Pairing of 26 active electrons in shells of a cubic grain: quasi-spin bounds

Above eight frozen levels, the model keeps four levels at ε = 0, 2, 3, 5 (in model units), with room for Ω = 3, 6, 3, 3 time-reversed pairs. All 26 electrons are paired (seniority 0). With p_j pairs in level j, and S₊ = Σ S_j₊ creating a pair in any state,
H = 4 p₂ + 6 p₃ + 10 p₄ − G S₊S₋, G = 0.8.
Bound the lowest energy E in this sector.

Bounds are rounded outwards (lower ones down, upper ones up), and the terms that go into them to the safe side. Gaps come from the printed numbers, unless stated otherwise.

The levels are quasi-spins 3/2, 3, 3/2, 3/2, with S_j₊S_j₋ = p_j(Ω_j − p_j + 1). The Fermi sea p = (3, 6, 3, 1) gives E ≤ 52 − 0.8·(3·1 + 6·1 + 3·1 + 1·3) = 40. The total quasi-spin is ≤ 15/2, so its Casimir gives S₊S₋ ≤ 13·3 = 39 and E ≥ 52 − 0.8·39 = 20.8. The state φ that attains 39 fills each level to 13/15, and has energy (13/15)·72 − 31.2 ≤ 31.20.

Schur complement. The state φ draws 13 of 15 places without replacement, so its energy variance is (13·2/14)·[504/15 − (72/15)²] ≤ 19.612. Orthogonal to φ the quasi-spin is ≤ 13/2, so S₊S₋ ≤ 12·2 and H ≥ 52 − 0.8·24 = 32.8. The lower root of (31.2 − E)(32.8 − E) = 19.612 gives E ≥ 27.49.

Hole pairs as bosons. The full levels have Σ 2ε_jΩ_j = 72, and S₊S₋ = S₋S₊ + 11. Since Ω_j − p_j ≥ S_j₋S_j₊/Ω_j, Cauchy–Schwarz shows that each of the 2 missing pairs takes away at most z, for any z > 10 with G Σ Ω_j/(z − 2ε_j) ≤ 1. At z = 17.731 that sum is 0.8·(3/17.731 + 6/13.731 + 3/11.731 + 3/7.731) < 1, so E ≥ 72 − 8.8 − 2·17.731 ≥ 27.73.

Two-level pieces. Write H as a sum of three pieces, each with one step of the spectrum and a share of G, so that E is at least the sum of their minima. With q pairs above level k, a piece is tridiagonal in q, for two quasi-spins that Perron–Frobenius makes maximal.
k | piece | quasi-spins | q | lowest ≥
1 | 4 q − 0.152 S₊S₋ | 3/2, 6 | 10 to 12 | 34.693
2 | 2 q − 0.208 S₊S₋ | 9/2, 3 | 4 to 6 | 1.695
3 | 4 q − 0.44 S₊S₋ | 6, 3/2 | 1 to 3 | −7.716
Piece 1 has diagonal (34.984, 40.048, 45.72) and off-diagonal −0.152·(√66, √48). Shifted by −34.693, its pivots are 0.291, 0.115, 1.4 > 0.
Piece 2 has diagonal (3.632, 4.592, 6.384) and off-diagonal −0.208·(√90, √96). Shifted by −1.695, its pivots are 1.94, 0.887, 0.0055 > 0.
Piece 3 has diagonal (−2.6, −3.44, −2.52) and off-diagonal −0.44·(√48, √66). Shifted by 7.716, its pivots are 5.12, 2.46, 0.00097 > 0.
Summing all three, E ≥ 28.67.

Barta. No off-diagonal element of H is positive, so E is at least the least local energy Hψ/ψ of any ψ > 0. With the amplitude Π x_j^p_j on each placement of the 13 pairs, Hψ/ψ = Σ 2ε_j p_j − G[13 + (Σ p_j/x_j)(Σ (Ω_j − p_j) x_j)]. For x = 1, 0.774, 0.662, 0.436, the five lowest of the 10 fillings p and the highest are
(3, 6, 1, 3): 60 − 0.8·(13 + 19.1433·1.324) ≥ 29.323
(1, 6, 3, 3): 72 − 0.8·(13 + 20.1644·2) ≥ 29.336
(3, 6, 3, 1): 52 − 0.8·(13 + 17.5773·0.872) ≥ 29.338
(3, 4, 3, 3): 64 − 0.8·(13 + 19.5805·1.548) ≥ 29.351
(3, 5, 2, 3): 62 − 0.8·(13 + 19.3619·1.436) ≥ 29.357
(2, 6, 3, 2): 62 − 0.8·(13 + 18.8709·1.436) ≥ 29.921
So E ≥ 29.323.

The projected BCS state (S₁₊ + 0.77 S₂₊ + 0.65 S₃₊ + 0.43 S₄₊)¹³|0⟩/13! has a squared norm of about 0.0125, the t¹³ coefficient of (1 + t)³ (1 + 0.5929 t)⁶ (1 + 0.4225 t)³ (1 + 0.1849 t)³. It has ⟨p⟩ ≈ 2.82, 5.42, 2.60, 2.16 and, from unrounded values, Σ 2ε_j⟨p_j⟩ ≤ 58.88209 and ⟨S₊S₋⟩ ≥ 36.73017, so E ≤ 58.88209 − 0.8·36.73017 ≤ 29.4980. Barta's least and greatest local energies Hψ/ψ for a converged ψ > 0 (10 components, 10 ms) give 29.4963 ≤ E ≤ 29.4964, with ⟨p⟩ ≈ 2.82, 5.41, 2.60, 2.17. That upper bound is a gain of 10.5036 on the sea, of which this projected state misses 0.015%.

The column G = 0.8 gives the gap from each lower bound above to 29.4964, as a share of that gain. The other two use their own gains, and retuned, unrounded bounds.
method | G = 0.2 | G = 0.8 | G = 3.2 | time
Casimir | 872% | 83% | 15% | <1 ms
Schur | 684% | 19% | 0.15% | <1 ms
bosons | 112% | 17% | 9.6% | 80 ms
two-level pieces | 64% | 7.9% | 0.39% | 30 ms
Barta | 31% | 1.7% | 0.049% | 10 ms